Hydrogen in a hard sphere with an electric field and a magnetic field

In atomic units and without spin, H = ½(p + A)² − 1/r + 0.08z, with A = 0.05(−y, x, 0), in the continuum ball r < 6, with ψ = 0 at its wall. Enclose E, the lowest level with L_z = 0. Levels are counted within that sector.

Bounds are rounded outwards (lower ones and floors down, upper ones up). Gaps come from the printed numbers.

Split off U = 0.08z + 0.00125(x² + y²), which is at least −0.48 in the ball. The rest, including 0.05L_z, separates, and local energies bound its first levels:
level | orbital | at least | with U = −0.48
1 | 1s | −0.4993 | −0.9793
2 | 2p | −0.0556 | −0.5356
3 | 2s | 0.0127 | −0.4673
4 | 3d | 0.1803 | −0.2997
5 | 4f | 0.4215 | −0.0585

Try f = (6 − r)Y(0, 0), where Y(ℓ, m) are normalized spherical harmonics with Condon–Shortley signs.
  zY(0, 0) = r[(√3/3)Y(1, 0)], and ⟨r⟩ = 3.
  (x² + y²)Y(0, 0) = r²[(2/3)Y(0, 0) − (2√5/15)Y(2, 0)], and ⟨r²⟩ = 72/7.
With ⟨½p²⟩ = 5/36 and ⟨1/r⟩ = 5/12, E ≤ 5/36 − 5/12 + 3/350 ≤ −0.2692, and the variance is 0.1091. Temple's bound E ≥ ⟨H⟩ − variance/(ρ − ⟨H⟩) needs a floor ρ under level 2 but above ⟨H⟩, and −0.5356 is too low.

To raise it, replace U by sU − 0.48(1 − s), so that every level rises with s. A floor ρ for one level then stays valid at larger s. There, each negative root of (H − ρ)v = μ(H − ρ)²v in a basis gives a floor ρ + 1/μ for one of the levels below (Lehmann). With 105 polynomials, and each s chosen beforehand from their Ritz values:
s | floor used | new floors, from level 1 | seconds, given the matrices
0.5 | −0.0585 for level 5 | −0.7414, −0.3439, −0.1939, −0.0669 | 0.006
0.7 | −0.0669 for level 4 | −0.6482, −0.2800, −0.0859 | 0.007
1 | −0.0859 for level 3 | −0.5108, −0.1892 | 0.005
With ρ = −0.1892 as the floor for level 2, the single function f gives about −0.26921 − 0.1091/0.08001, so E ≥ −1.7. Four orthogonal functions, each normalized, do better:
function | row of H | row of H² | coefficient
(6 − r)Y(0, 0) | −0.2692, 0.2261, 0.1481, 0 | 0.1816, −0.1053, −0.0194, 0.0465 | 10
(6 − r)(r − 3)Y(0, 0) | 0.2261, 0.0100, 0.0980, 0.1265 | −0.1053, 0.3250, 0.0649, 0.1311 | −1
r(6 − r)Y(1, 0) | 0.1481, 0.0980, 0.0075, 0.1756 | −0.0194, 0.0649, 0.1022, 0.1990 | −6
r(6 − r)(r − 15/4)Y(1, 0) | 0, 0.1265, 0.1756, 0.5405 | 0.0465, 0.1311, 0.1990, 0.8488 | 1
That mixture has ⟨H⟩ ≈ −49.5777/138 ≈ −0.3593, ⟨H²⟩ ≈ 26.5056/138 ≈ 0.1921 and variance 0.0630, so −0.73 ≤ E ≤ −0.35.

Lehmann's lower bound is Temple's for the best mixture. Here it and Ritz's upper bound use polynomials in r, x, y and z that vanish at the wall, and Δ ≈ 0.322 is the distance to level 2.
degree | functions | Lehmann from −0.1892 | Ritz | gap/Δ | seconds, given the matrices
1 | 1 | −1.7 | −0.2 | 4.7 | 0.004
2 | 3 | −0.81 | −0.41 | 1.2 | 0.003
3 | 6 | −0.67 | −0.48 | 0.59 | 0.005
4 | 10 | −0.557 | −0.506 | 0.16 | 0.004
5 | 15 | −0.5180 | −0.5103 | 0.024 | 0.006
7 | 28 | −0.510795 | −0.510738 | 1.8e-4 | 0.005
9 | 45 | −0.51074016 | −0.51074002 | 4.3e-7 | 0.005
The first floor, −0.5356, is below E itself.

The best function has ⟨z⟩ ≈ −0.375 (f has 0) and ⟨x² + y²⟩ ≈ 2.04 (f has 6.86), and its largest weights are 0.9666 on Y(0, 0), 0.0320 on Y(1, 0), 0.0013 on Y(2, 0), 4.4e-5 on Y(3, 0) and 1.1e-6 on Y(4, 0) (uncertified).

Scaling the applied fields:
factor | steps in s | level 2's floor before | after | lower | upper
0.1 | 1 | −0.1036 | −0.0585 | −0.499384 | −0.499383
0.3 | 1 | −0.1996 | −0.0776 | −0.500236 | −0.500235
0.7 | 2 | −0.3916 | −0.1371 | −0.504662 | −0.504661
1 | 3 | −0.5356 | −0.1892 | −0.510741 | −0.510740
1.3 | 3 | −0.6796 | −0.2630 | −0.519899 | −0.519898